Lower bounds from smaller clusters, for t μ⁺ e⁻ e⁻

Four point charges move in continuous three-dimensional space, with H = Σ pᵢ²/2mᵢ + Σᵢ<ⱼ qᵢqⱼ/rᵢⱼ and ħ = 1. Particles 1 to 4 are t, μ⁺, e⁻, e⁻, with charges +1, +1, −1, −1 and masses 5496.9, 206.77, 1, 1 in electron masses, so that energies are in hartree. Only Coulomb forces act, and nothing decays. E is the bottom of the spectrum, at zero total momentum, with identical particles symmetric in space. Labels such as 13 name groups of particles. Bound E by splitting H.

Bounds are rounded outwards (lower ones down, upper ones up). Gaps, and percentages of them, come from the printed numbers.

If H is split into pieces, E is at least the sum of their ground energies. An attraction −g/r with kinetic energy νk²/2, where the momentum k is conjugate to the separation, has the ground energy −g²/(2ν). An isolated pair has ν = 1/mᵢ + 1/mⱼ:
attracting pairs | g | ν | energy alone
13, 14 | 1 | 1/5496.9 + 1 | −0.4999
23, 24 | 1 | 1/206.77 + 1 | −0.4976

Drop the repulsions (12, 34) and divide each particle's kinetic energy equally among its attractions. Rounded down, the pairs get ν₁₃ = ν₁₄ = 0.5000; ν₂₃ = ν₂₄ = 0.5024, so E ≥ −½[2 × 1/0.5000 + 2 × 1/0.5024] ≥ −3.9905. Tuning the shares was found to gain under 1%.

At zero total momentum p₁ can be eliminated, and any combination Σcₙpₙ with cⱼ − cᵢ = 1 (and c₁ = 0) is conjugate to the separation of i and j. A semidefinite program picks
k₁₃ = 0.0466p₂ + p₃ + 0.0227p₄, ν₁₃ = 0.525
k₁₄ = 0.0466p₂ + 0.0227p₃ + p₄, ν₁₄ = 0.525
k₂₃ = −0.051p₂ + 0.949p₃ − 0.0237p₄, ν₂₃ = 0.526
k₂₄ = −0.051p₂ − 0.0237p₃ + 0.949p₄, ν₂₄ = 0.526
To four decimals, Σνk² is 0.005p₂² + 0.9993p₃² + 0.9993p₄² + 0.0004p₂·p₃ + 0.0004p₂·p₄ + 0.0003p₃·p₄, and twice the kinetic energy is 0.005p₂² + 1.0002p₃² + 1.0002p₄² + 0.0004p₂·p₃ + 0.0004p₂·p₄ + 0.0004p₃·p₄. Unrounded, the latter minus the former is positive semidefinite. So E ≥ −½[2 × 1/0.525 + 2 × 1/0.526] ≥ −3.8060.

A triple can also keep part of a repulsion. Each takes a positive part of the kinetic form, which fixes its three ν (rounded here, with their shares of the isolated values; the rest of each is spent in triples that lack that pair). Its energy is at least inf (hφ)/φ for its Hamiltonian h and any φ > 0 (Barta). Here log φ is a polynomial of 255 terms in compactified distances, and Bernstein expansions verify the infimum. With optimized shares:
134: potential −0.46/r₁₃ − 0.46/r₁₄ + 0.5/r₃₄, with ν₁₃ = 0.2701 (27%), ν₁₄ = 0.2701 (27%), ν₃₄ = 0.4661 (23%). Its pair 13 alone would have −0.3917, and the triple is above −0.39649.
234: potential −0.46/r₂₃ − 0.46/r₂₄ + 0.5/r₃₄, with ν₂₃ = 0.2711 (27%), ν₂₄ = 0.2711 (27%), ν₃₄ = 0.4657 (23%). Its pair 23 alone would have −0.3903, and the triple is above −0.39479.
123 (and likewise 124): potential −0.54/r₁₃ − 0.54/r₂₃ + 0.5/r₁₂, with ν₁₃ = 0.4967 (50%), ν₂₃ = 0.4981 (50%), ν₁₂ < 0.0001. Its pair 13 alone would have −0.2935, and the triple is above −0.37668.
So E ≥ −0.39649 − 0.39479 − 2 × 0.37668 ≥ −1.5447.

Alternatively, keep all six forces. At each distance R of its nuclei, a hydrogen molecule's electrons lie above the clamped curve W(R), which includes 1/R and is bounded below separately. Let −ε(s) be the resulting lower bound on the nuclear motion sk²/2 + W, so that ε(0) = 1.1746. Let 3 and 4 play the molecule's electrons, with an inverse mass of at least a = 1, and keep only the relative motion of 1 and 2, whose inverse masses, rounded down, add up to ν = 0.0050179. Scaling gives s = ν/a ≥ 0.005, and E ≥ −ε/a = −1.1537/1 ≥ −1.1537.

From above, 200 correlated Gaussians give E ≤ −1.1509, in ball arithmetic. Relative to that energy:
pieces | E ≥ | gap | seconds
pairs, equal shares | −3.9905 | 247% | –
pairs, mixed momenta | −3.8060 | 231% | 0.02
triples | −1.5447 | 34% | 51
one hydrogen molecule | −1.1537 | 0.24% | –
Thus −1.1537 ≤ E ≤ −1.1509, from the row for one hydrogen molecule. Triples close 85% of the gap that pairs leave.

The rest is uncertified. The triples' own trial energies add up to −1.5239, so up to about 5.3% of their gap comes from bounding them, and the rest from the splitting. In the Gaussian state the repulsion is 0.683 (12) and 0.570 (34), or 47% of the pairs' gap of 2.6551. Each triple's mean in that state exceeds its bound. The last column is the loss, relative to |E|, of the best splitting without that triple and its copies.
triple | mean | excess, over all copies | loss without it
134 | −0.24015 | 0.15634 | 19%
234 | −0.23792 | 0.15687 | 19%
123 (×2) | −0.33643 | 0.08050 | 107%

The relaxations' optimal ⟨1/r⟩, beside the Gaussian state's:
pairs | coupling | pairs' optimum | triples' optimum | Gaussians
12 | +1 | dropped | 0.57 | 0.683
13, 14 | −1 | 1.90 | 0.95 | 0.890
23, 24 | −1 | 1.90 | 0.95 | 0.887
34 | +1 | dropped | 0.18 | 0.570